Bounds on the spin states of a ligand-bridged ring of four spin-1/2 ions, with an extra electron

The cluster has eight orbitals and 13 electrons, with model parameters in eV:
- ions A, B, C and D: orbital d₁ at ε = −6; U = 8
- ligands L, M, P and Q: orbital p at ε = 0; no interaction
Each atom has Σ εᵢnᵢ + U Σ nᵢ↑nᵢ↓. The hopping −t Σσ (c†ᵢσ cⱼσ + h.c.) has t = 1.2 for A(d₁)–L(p), B(d₁)–L(p), B(d₁)–M(p), C(d₁)–M(p), C(d₁)–P(p), D(d₁)–P(p), D(d₁)–Q(p) and A(d₁)–Q(p).

E(S) is this finite model's lowest energy with total spin S, measured from −22 eV, the rounded minimum without hopping. Which spin is lowest, and how much of the Hilbert space does a proof need?

Bounds are rounded outwards (lower ones down, upper ones up, after a tiny safety margin that can shift even round values). Differences and percentages come from the printed numbers.

Write n(s) for an atom with n electrons and spin s. The atomic multiplets used below are
- A, B, C and D: 0(0) at 0; 1(1/2) at −6; 2(0) at −4
- L, M, P and Q: 0 for any filling

Sort the states of spin S into classes by the multiplet on each atom, merging classes that differ by a symmetry of the bond pattern. If a state's parts have lengths xₖ, then ⟨H⟩ ≥ Σ fₖxₖ² − 2Σ τₖₗxₖxₗ, where fₖ is class k's atomic energy and τₖₗ, for l < k, is the norm of the hopping between two classes. So this comparison matrix's lowest eigenvalue bounds E(S) from below. The matrix has 18 classes for S = 1/2 and 10 classes for S = 3/2.

class | A L B M C P D Q | f | τ to earlier rows, S = 1/2 | τ to earlier rows, S = 3/2 | x² at the bound, S = 1/2 | true weight
1 | 2(0) 2(0) 1(1/2) 2(0) 1(1/2) 2(0) 1(1/2) 2(0) | 0 | – | – | 0.293 | 0.341
2 | 2(0) 2(0) 1(1/2) 2(0) 1(1/2) 2(0) 2(0) 1(1/2) | 2 | 2.32 to 1 | 2.40 to 1 | 0.141 | 0.166
3 | 2(0) 2(0) 1(1/2) 2(0) 2(0) 2(0) 1(1/2) 1(1/2) | 2 | 1.70 to 1 | 1.70 to 1 | 0.164 | 0.150
4 | 2(0) 2(0) 2(0) 2(0) 1(1/2) 1(1/2) 1(1/2) 2(0) | 2 | – | – | 0.009 | 0.006
5 | 2(0) 2(0) 2(0) 2(0) 1(1/2) 2(0) 1(1/2) 1(1/2) | 2 | 1.70 to 1 | 1.70 to 1 | 0.124 | 0.115
6 | 2(0) 2(0) 1(1/2) 2(0) 2(0) 1(1/2) 2(0) 1(1/2) | 4 | 2.32 to 2, 1.70 to 3 | 2.40 to 2, 1.70 to 3 | 0.055 | 0.057
7 | 2(0) 2(0) 2(0) 1(1/2) 2(0) 2(0) 1(1/2) 1(1/2) | 4 | 1.70 to 2, 1.20 to 3, 1.20 to 5 | 1.70 to 2, 1.20 to 3, 1.20 to 5 | 0.071 | 0.063
8 | 2(0) 2(0) 2(0) 2(0) 1(1/2) 1(1/2) 2(0) 1(1/2) | 4 | 1.20 to 3, 1.70 to 4, 1.20 to 5 | 1.20 to 3, 1.70 to 4, 1.20 to 5 | 0.038 | 0.029
9 | 2(0) 2(0) 2(0) 2(0) 1(1/2) 2(0) 2(0) 0(0) | 4 | 1.70 to 3, 1.70 to 5 | no such state | 0.038 | 0.026
10 | 2(0) 2(0) 2(0) 2(0) 2(0) 1(1/2) 1(1/2) 1(1/2) | 4 | 1.70 to 5 | 1.70 to 5 | 0.011 | 0.009
11 | 2(0) 2(0) 2(0) 2(0) 2(0) 2(0) 1(1/2) 0(0) | 4 | 2.08 to 4 | no such state | 0.002 | 0.0009
12 | 2(0) 2(0) 2(0) 1(1/2) 2(0) 1(1/2) 2(0) 1(1/2) | 6 | 2.32 to 6, 1.70 to 7, 1.70 to 8 | 2.40 to 6, 1.70 to 7, 1.70 to 8 | 0.018 | 0.015
13 | 2(0) 2(0) 2(0) 1(1/2) 2(0) 2(0) 2(0) 0(0) | 6 | 2.40 to 7, 1.70 to 9 | no such state | 0.009 | 0.006
14 | 2(0) 2(0) 2(0) 2(0) 2(0) 1(1/2) 2(0) 0(0) | 6 | 1.70 to 8, 1.20 to 9, 2.08 to 10, 1.20 to 11 | no such state | 0.007 | 0.004
15 | 2(0) 2(0) 1(1/2) 2(0) 2(0) 2(0) 0(0) 2(0) | 8 | 2.40 to 3 | no such state | 0.008 | 0.005
16 | 2(0) 2(0) 2(0) 2(0) 1(1/2) 2(0) 0(0) 2(0) | 8 | 2.08 to 4, 1.70 to 5 | no such state | 0.006 | 0.004
17 | 2(0) 2(0) 2(0) 2(0) 0(0) 2(0) 2(0) 1(1/2) | 10 | 1.70 to 7, 1.70 to 8, 1.70 to 15, 1.20 to 16 | no such state | 0.005 | 0.003
18 | 2(0) 2(0) 2(0) 2(0) 2(0) 2(0) 0(0) 1(1/2) | 10 | 2.08 to 10, 1.20 to 11, 1.20 to 16 | no such state | 0.0006 | 0.0004

With their entries unrounded, the matrices' lowest eigenvalues are at least −3.983 and −3.540. Next, keep all states below a cut in f. Alone they give an upper bound. Keeping their coupling to the rest, whose own block is replaced by floors from its comparison matrix, gives a lower bound. For S = 1/2 the cuts keep 8, 56, 120 and 152 of 168 states. The last row is a verified diagonalization, and the others took 0.3 s in all.

method | E(1/2) | E(3/2)
classes by charge alone | ≥ −3.983 | ≥ −3.540
classes by multiplet | ≥ −3.983 | ≥ −3.540
cut at 1 eV | [−3.983, 0.001] | [−3.540, 0.001]
cut at 3 eV | [−3.983, −2.483] | [−3.540, −2.538]
cut at 6 eV | [−3.675, −3.371] | [−3.540, −3.384]
cut at 10 eV | [−3.673, −3.631] | [−3.540, −3.539]
all states | [−3.6725, −3.6724] | [−3.5396, −3.5395]

For S = 1/2 the multiplet bound misses the last row's upper end by 0.3106 eV, or 8.5% of |E(1/2)|, which measures the gain from hopping. Making the true state's couplings between classes all negative changes nothing, so the slack comes from its parts not attaining the norms and floors. The ground state is a doublet, and the quartet is 132.8 to 133.0 meV higher. Given its upper bound, the rows down to classes by charge alone already exclude the other spin shown.

With every hopping scaled, the bound by multiplet and a numerical eigenvector give these brackets.

factor | E(1/2) | E(3/2) | width/|E(1/2)|
0.25 | [−0.3376, −0.3311] | [−0.33875, −0.33874] | 2.0%
0.5 | [−1.248, −1.184] | [−1.18503, −1.18502] | 5.4%
1.5 | [−7.167, −6.579] | [−6.20623, −6.20622] | 8.9%
2 | [−10.495, −9.639] | [−8.97979, −8.97978] | 8.9%